Bounds on the magnetization curve of the mixed-spin (1/2, 1) Heisenberg antiferromagnet on the martini lattice with centred triangles, J = (1/3, 1, 1/4)

Spins 1/2 (A and C sites) and 1 (B sites) sit on the infinite martini lattice with centred triangles. Its 2D cell has five sites (A1 to A3, B, C), and B(0,−1) is B shifted by (0,−1) cells. Each cell's nine bonds form three symmetry classes:
class 1, J₁ = 1/3: A1–A2, A1–A3, A2–A3 (making triangles)
class 2, J₂ = 1: A1–B(0,−1), A2–B, A3–B(−1,0) (making three-arm stars)
class 3, J₃ = 1/4: A1–C, A2–C, A3–C (spokes, making three-arm stars)
H = Σ J Sᵢ·Sⱼ − h Σ Sᶻᵢ counts each bond once, with ħ = 1. Bound the ground-state energy per site e at every h ≥ 0, and the field h* at which all spins become polarized.

Decimal bounds and ranges are rounded outwards (lower ends down, upper ends up). Gaps and the trial energy's size come from the rounded bounds.

Let c₁, c₂, c₃ be the mean of ⟨S·S⟩ over each class, and m that of ⟨Sᶻ⟩, which by site letter is m = (3/5)m(A) + (1/5)m(B) + (1/5)m(C). Then e = (1/5)c₁ + (3/5)c₂ + (3/20)c₃ − hm. A piece with total spin T has Tᶻ ≤ T, so any rising line under its levels, plotted against T, is an operator inequality in Tᶻ. Averaged over the piece's symmetry copies, it holds for these means in any state. S₁, S₂, … are a piece's spins as listed, and a sum of spins shares its letter with its quantum number.

The bond A1–A2 has levels −3/4, 1/4 at T = 0, 1, so c₁ ≥ max[−3/4, 2m(A) − 3/4].
The bond A1–B(0,−1) has levels −1, 1/2 at T = 1/2, 3/2, so c₂ ≥ max[−1, (3/2)m(A) + (3/2)m(B) − 7/4].
The bond A1–C likewise gives c₃ ≥ max[−3/4, m(A) + m(C) − 3/4].
(a) On the three-arm star {B, A2, A1(0,1), A3(1,0)}, K = S₂+S₃+S₄ and T = S₁+K give S₁·K = (1/2)T(T+1) − (1/2)K(K+1) − 1. Its lowest level for each T is −5/2, −1, 3/2 at T = 1/2, 3/2, 5/2, and Tᶻ averages to 3m(A) + m(B). So
  3c₂ ≥ max[−5/2, (9/2)m(A) + (3/2)m(B) − 13/4, (15/2)m(A) + (5/2)m(B) − 19/4].
(b) On the tetrahedron {A1, A2, A3, C}, T = S₁+S₂+S₃+S₄ gives S₁·S₂ + S₁·S₃ + S₁·S₄ + S₂·S₃ + S₂·S₄ + S₃·S₄ = (1/2)T(T+1) − 3/2. Its lowest level for each T is −3/2, −1/2, 3/2 at T = 0, 1, 2, and Tᶻ averages to 3m(A) + m(C). So
  3c₁ + 3c₃ ≥ max[−3/2, 3m(A) + m(C) − 3/2, 6m(A) + 2m(C) − 5/2].
(c) On the triangle {A1, A2, A3}, T = S₁+S₂+S₃ gives S₁·S₂ + S₁·S₃ + S₂·S₃ = (1/2)T(T+1) − 9/8. Its lowest level for each T is −3/4, 3/4 at T = 1/2, 3/2, and Tᶻ averages to 3m(A). So
  3c₁ ≥ max[−3/4, (9/2)m(A) − 3/2].

Minimizing e under these, with c₁ ≤ 1/4, c₂ ≤ 1/2, c₃ ≤ 1/4, |m(A)| ≤ 1/2, |m(B)| ≤ 1 and |m(C)| ≤ 1/2, gives a broken line:
h | optimal c₁, c₂, c₃ | optimal m(A), m(B), m(C) | e ≥
0 to 3/8 | −1/4, −5/6, −1/4 | −1/6, 7/9, 1/2 | −47/80 − (7/45)h
3/8 to 7/4 | −1/4, −5/6, −5/36 | −1/18, 2/3, 1/2 | −137/240 − (1/5)h
7/4 to 17/8 | −1/4, −1/2, 1/12 | 1/6, 2/3, 1/2 | −27/80 − (1/3)h
17/8 to 35/12 | −1/12, −1/3, 5/36 | 5/18, 2/3, 1/2 | −47/240 − (2/5)h
above 35/12 | 1/4, 1/2, 1/4 | 1/2, 1, 1/2 | 31/80 − (3/5)h
As e is concave in h, and its slope is at least −3/5, only the corners need proof, each by a positive combination of the inequalities:
  h = 0: e = (3/5)c₂ + (3/20)(c₁ + c₃) + (1/20)c₁ ≥ −1/2 − 3/40 − 1/80 = −47/80
  h = 3/8: e = (1/40)(−m(C)) + (1/40)(2c₂ − 3m(A) − 3m(B)) + (11/20)c₂ + (1/20)(3c₁ + 3c₃ − 3m(A) − m(C)) + (1/20)c₁ ≥ −1/80 − 7/80 − 11/24 − 3/40 − 1/80 = −31/48
  h = 7/4: e = (3/10)(−m(C)) + (1/40)(2c₂ − 3m(A) − 3m(B)) + (11/40)(2c₂ − 3m(A) − m(B)) + (1/20)(3c₁ + 3c₃ − 3m(A) − m(C)) + (1/20)c₁ ≥ −3/20 − 7/80 − 143/240 − 3/40 − 1/80 = −221/240
  h = 17/8: e = (13/40)(−m(C)) + (1/16)(2c₂ − 3m(A) − 3m(B)) + (19/80)(2c₂ − 3m(A) − m(B)) + (1/20)(3c₁ + 3c₃ − 6m(A) − 2m(C)) + (1/40)(2c₁ − 3m(A)) ≥ −13/80 − 7/32 − 247/480 − 1/8 − 1/40 = −251/240
  h = 35/12: e = (29/60)(−m(C)) + (1/16)(2c₂ − 3m(A) − 3m(B)) + (19/240)(6c₂ − 15m(A) − 5m(B)) + (1/20)(3c₁ + 3c₃ − 6m(A) − 2m(C)) + (1/40)(2c₁ − 3m(A)) ≥ −29/120 − 7/32 − 361/480 − 1/8 − 1/40 = −109/80

Trial states give upper bounds. In the cone state the spins have azimuth 0° at A1, 0° at A2, 180° at A3, 180° at B, 180° at C, advancing by 180° and 0° per cell along the axes, and one polar angle θ. So e ≤ −(79/240) sin²θ + (31/80) cos²θ − (3/5)h cos θ, which is least at cos θ = (18/43)h, up to 1.
State 1 has all spins up: c₁ = 1/4, c₂ = 1/2, c₃ = 1/4 and m = 3/5, so e ≤ 31/80 − (3/5)h.

The pieces are added one at a time below. Gaps are relative to 0.329, the size of the trial energy at h = 0. The last column is what the inequalities allow once e is at most the trial energy, before that is rounded.
h | e ≥ from bonds | with (a) | with (b) | with (c) | e ≤ | gap | m over its saturated value
0 | −0.863 | −0.763 | −0.613 | −0.588 | −0.329 (cone) | 79% | ≤ 0.57
0.5 | −0.913 | −0.819 | −0.691 | −0.671 | −0.360 (cone) | 95% | ≤ 0.70
1 | −0.988 | −0.896 | −0.791 | −0.771 | −0.454 (cone) | 96% | ≤ 0.79
1.5 | −1.113 | −0.996 | −0.891 | −0.871 | −0.611 (cone) | 79% | 0.02 to 0.89
2 | −1.313 | −1.105 | −1.013 | −1.005 | −0.831 (cone) | 53% | 0.20 to 0.97
2.5 | −1.513 | −1.235 | −1.202 | −1.196 | −1.112 (state 1) | 26% | 0.42 to 1.00

Above h = 35/12 the lower bound equals the polarized state's energy, so h* ≤ 35/12. The cone is lower than that state up to h = 43/18. Small tilts εu, with u = −4, −4, 5, 5, 0 on A1, A2, A3, B, C and reversed with each step along the first axis, do better. As Σ(uᵢ − uⱼ)² is 162, 262 and 57 by class, they change a cell's energy by ε²/2 times hΣSᵢuᵢ² − ΣJSᵢSⱼ(uᵢ − uⱼ)² = (107/2)h − 2369/16, which is negative for h < 2369/856. So 2.767 ≤ h* ≤ 2.917.